Moment hierarchy for the transverse-field Ising ferromagnet on a bond-depleted square lattice, J = (−0.8, −0.6, −1), h = 1.5

Spins 1/2 with Pauli matrices X, Y, Z sit on an infinite square lattice with 3/8 of its bonds removed. Its 2D cell has four sites (A, B1, B2, C), and A(1,0) is A shifted by (1,0) cells. Each cell's five bonds form three symmetry classes:
class 1, J₁ = −0.8: A–A(1,0) (making chains)
class 2, J₂ = −0.6: A–B1, A–B2 (making three-site paths)
class 3, J₃ = −1: B1–C, B2–C(0,−1) (making three-site paths)
H = Σ J ZᵢZⱼ − h Σ Xᵢ counts each bond once, with h = 1.5. Bound the ground-state energy per site, e.

Bounds and proved ranges are rounded outwards (lower ends down, upper ends up), and a tiny safety margin can shift even round values. Gaps and percentages come from the printed numbers.

Let z₁, z₂, z₃ be the means of ⟨ZZ⟩ over each class and x(A), x(B), x(C) those of ⟨X⟩ over each letter's sites. Then e = −0.2 z₁ − 0.3 z₂ − 0.5 z₃ − 0.375 x(A) − 0.75 x(B) − 0.375 x(C). Squares give a first bound. Products are symmetrized, so that anticommuting strings cancel, and a string outside H is bounded by ±1.
Call A site 0 and A(1,0), A(−1,0), B1, B2 sites 1 to 4, with T₁ = Z₀Z₁+Z₀Z₂, T₂ = Z₀Z₃+Z₀Z₄ and T₃ = X₀. For V = −1.2 + 0.27 T₁ + 0.07 T₂ + T₃,
  0 ≤ V² = 1.44 − 0.648 T₁ − 0.168 T₂ − 2.4 T₃ + 0.0729 T₁² + 0.0378 T₁T₂ + 0.54 T₁T₃ + 0.0049 T₂² + 0.14 T₂T₃ + T₃².
On average T₁ = 2z₁, T₂ = 2z₂, T₃ = x(A), T₁² ≤ 4, T₁T₂ ≤ 4, T₁T₃ = 0, T₂² ≤ 4, T₂T₃ = 0 and T₃² = 1, so −1.296 z₁ − 0.336 z₂ − 2.4 x(A) ≥ −2.9024.
Call B1 site 0 and A, C sites 1 to 2, with T₁ = Z₀Z₁, T₂ = Z₀Z₂ and T₃ = X₀. For V = −1.2 + 0.33 T₁ + 0.33 T₂ + T₃,
  0 ≤ V² = 1.44 − 0.792 T₁ − 0.792 T₂ − 2.4 T₃ + 0.1089 T₁² + 0.2178 T₁T₂ + 0.66 T₁T₃ + 0.1089 T₂² + 0.66 T₂T₃ + T₃².
On average T₁ = z₂, T₂ = z₃, T₃ = x(B), T₁² = 1, T₁T₂ ≤ 1, T₁T₃ = 0, T₂² = 1, T₂T₃ = 0 and T₃² = 1, so −0.792 z₂ − 0.792 z₃ − 2.4 x(B) ≥ −2.8756.
Call C site 0 and B1, B2(0,1) sites 1 to 2, with T₁ = Z₀Z₁+Z₀Z₂ and T₂ = X₀. For V = −1.2 + 0.33 T₁ + T₂,
  0 ≤ V² = 1.44 − 0.792 T₁ − 2.4 T₂ + 0.1089 T₁² + 0.66 T₁T₂ + T₂².
On average T₁ = 2z₃, T₂ = x(C), T₁² ≤ 4, T₁T₂ = 0 and T₂² = 1, so −1.584 z₃ − 2.4 x(C) ≥ −2.8756.
Multiplying by 0.1543, 0.3125 and 0.15625 and adding gives e ≥ −1.79578 + R, with the remainder R = −0.00003 z₁ − 0.00066 z₂ − 0.005 z₃ − 0.00468 x(A) (rounded away from zero). Since z₁ ≤ 1, z₂ ≤ 1, z₃ ≤ 1 and x(A) ≤ 1, R ≥ −0.01037. So e ≥ −1.8062.

Any state bounds e from above. These repeat a unit along the given cell vectors, perhaps with commuting or disjoint gates on top, so that interval arithmetic can evaluate them on the infinite lattice.
optimized unit | repeated by | e ≤
four unentangled spins | (1,0) (0,1) | −1.5772
four spins with 5 commuting gates exp(−iθSᶻSᶻ), one a bond, in local axes | (1,0) (0,1) | −1.6331
one 16-site cluster | (2,0) (1,−2) | −1.6319
one 16-site cluster joined by two 4-site gates | (2,0) (0,2) | −1.6414

The matrix ⟨P†Q⟩ over any list of operators is positive semidefinite in every state. A ground state averaged over symmetries keeps its energy, so entries can be equated under translations and 4 point operations, and many vanish or coincide by spin symmetries and time reversal. Optimizing over the remaining entries, or moments, is a semidefinite program, whose dual certificate is verified in interval arithmetic. Lists are centred on A, B1 and C, with 1 included, and reach is the sum of an operator's sites' distances from the centre, in bonds. For example, with A, A(1,0), B1, A(−1,0) as sites 0 to 3, the matrix's real part includes
P \ Q | Z₀ | Z₁ | Z₂ | Z₃ | iY₀
Z₀ | 1 | z₁ | z₂ | z₁ | x(A)
Z₁ | z₁ | 1 | ⟨Z₁Z₂⟩ | ⟨Z₁Z₃⟩ | 0
Z₂ | z₂ | ⟨Z₁Z₂⟩ | 1 | ⟨Z₁Z₂⟩ | 0
Z₃ | z₁ | ⟨Z₁Z₃⟩ | ⟨Z₁Z₂⟩ | 1 | 0
iY₀ | x(A) | 0 | 0 | 0 | 1

rung | operators added (how many at each centre) | moments | e ≥ | relative gap to −1.6414 | seconds
1 | X, Y, Z to reach 1 (15+9+9); H's own bond strings to reach 1 (4+2+2) | 34 | −1.7052 | 3.9% | <0.1
2 | X, Y, Z to reach 2 (39+21+15); H's own bond strings to reach 5 (24+14+10) | 197 | −1.6705 | 1.8% | <0.1
3 | other Pauli strings on bonds to reach 1 (32+16+16) | 341 | −1.6598 | 1.1% | 0.1
4 | products of spins two steps apart to reach 2 (126+45+27) | 917 | −1.6566 | 0.93% | 0.6
5 | three-spin products to reach 2 (162+27+27) | 1169 | −1.6561 | 0.90% | 2
6 | X, Y, Z to reach 4 (123+87+75); other Pauli strings on bonds to reach 3 (96+48+32) | 4417 | −1.6488 | 0.45% | 22
Three-spin products live on connected triples.

Starting from rung 5's −1.6561, each group of operators is either dropped or extended by one shell, and the extensions' gains were used to choose rung 6:
operators | e ≥ if dropped | next reach (how many) | moments | e ≥ if extended
X, Y, Z | −1.6563 | 3 (75+45+33) | 2145 | −1.6515
H's own bond strings | −1.6565 | 7 (40+28+24) | 1715 | −1.6559
other Pauli strings on bonds | −1.6564 | 3 (96+48+32) | 2239 | −1.6552
products of spins two steps apart | −1.6573 | not run | – | –
three-spin products | −1.6566 | 3 (378+135+81) | 2792 | −1.6547
Dropping products of spins two steps apart costs most, 0.0012 or 8.2% of that rung's gap. Of the extensions that were run, that of X, Y, Z gains most, 0.0046 or 31% of that rung's gap. Adding other Pauli strings on bonds gained 0.0107 at first, but only 0.0003 of that is lost by dropping them now.

Rung 6 raises the −1.8062 worked out above to −1.6488, with a separate certificate that isn't printed. So −1.6488 ≤ e ≤ −1.6414, which is 0.0642 to 0.0716 below the unentangled state's −1.5772. Quantum Monte Carlo on 960 sites at temperature 1/10 gives an uncertified −1.6457 ± 0.0004. Minimizing and maximizing a mean under rung 5 and e ≤ −1.6414 bounds it too.
symmetry-averaged mean | rung 6, uncertified | best trial state | proved range
z₁ | 0.389 | 0.364 | 0.156 to 0.673
z₂ | 0.284 | 0.269 | 0.131 to 0.492
z₃ | 0.364 | 0.360 | not run
x(A) | 0.812 | 0.817 | not run
x(B) | 0.896 | 0.899 | not run
x(C) | 0.872 | 0.874 | 0.729 to 0.951
ZZ on A–B1(1,0) (2 steps) | 0.177 | not run | 0.009 to 0.427
ZZ on A–C (2 steps) | 0.193 | not run | 0.020 to 0.477
ZZ on A–C(1,0) (3 steps) | 0.145 | not run | −0.060 to 0.456
ZZ on A–B1(2,0) (3 steps) | 0.142 | not run | not run
ZZ on A–C(2,0) (4 steps) | 0.131 | not run | not run

At other values of h, rung 5 and a state with commuting gates, its repeating unit and angles chosen afresh for each row, give these bounds, beside some of the rung's uncertified means:
h | e ≥ | e ≤ | relative gap | x(A) | x(B) | x(C) | ZZ on A–B1(1,0)
0 | −1.0001 | −0.9999 | 0.020% | 0.00 | 0.00 | 0.00 | 1.00
0.5 | −1.0670 | −1.0666 | 0.038% | 0.19 | 0.32 | 0.27 | 0.93
1 | −1.2824 | −1.2748 | 0.60% | 0.46 | 0.66 | 0.62 | 0.64
2 | −2.1098 | −2.0997 | 0.48% | 0.92 | 0.95 | 0.93 | 0.08
2.5 | −2.5860 | −2.5812 | 0.19% | 0.95 | 0.97 | 0.96 | 0.04
3.5 | −3.5606 | −3.5589 | 0.048% | 0.98 | 0.99 | 0.98 | 0.02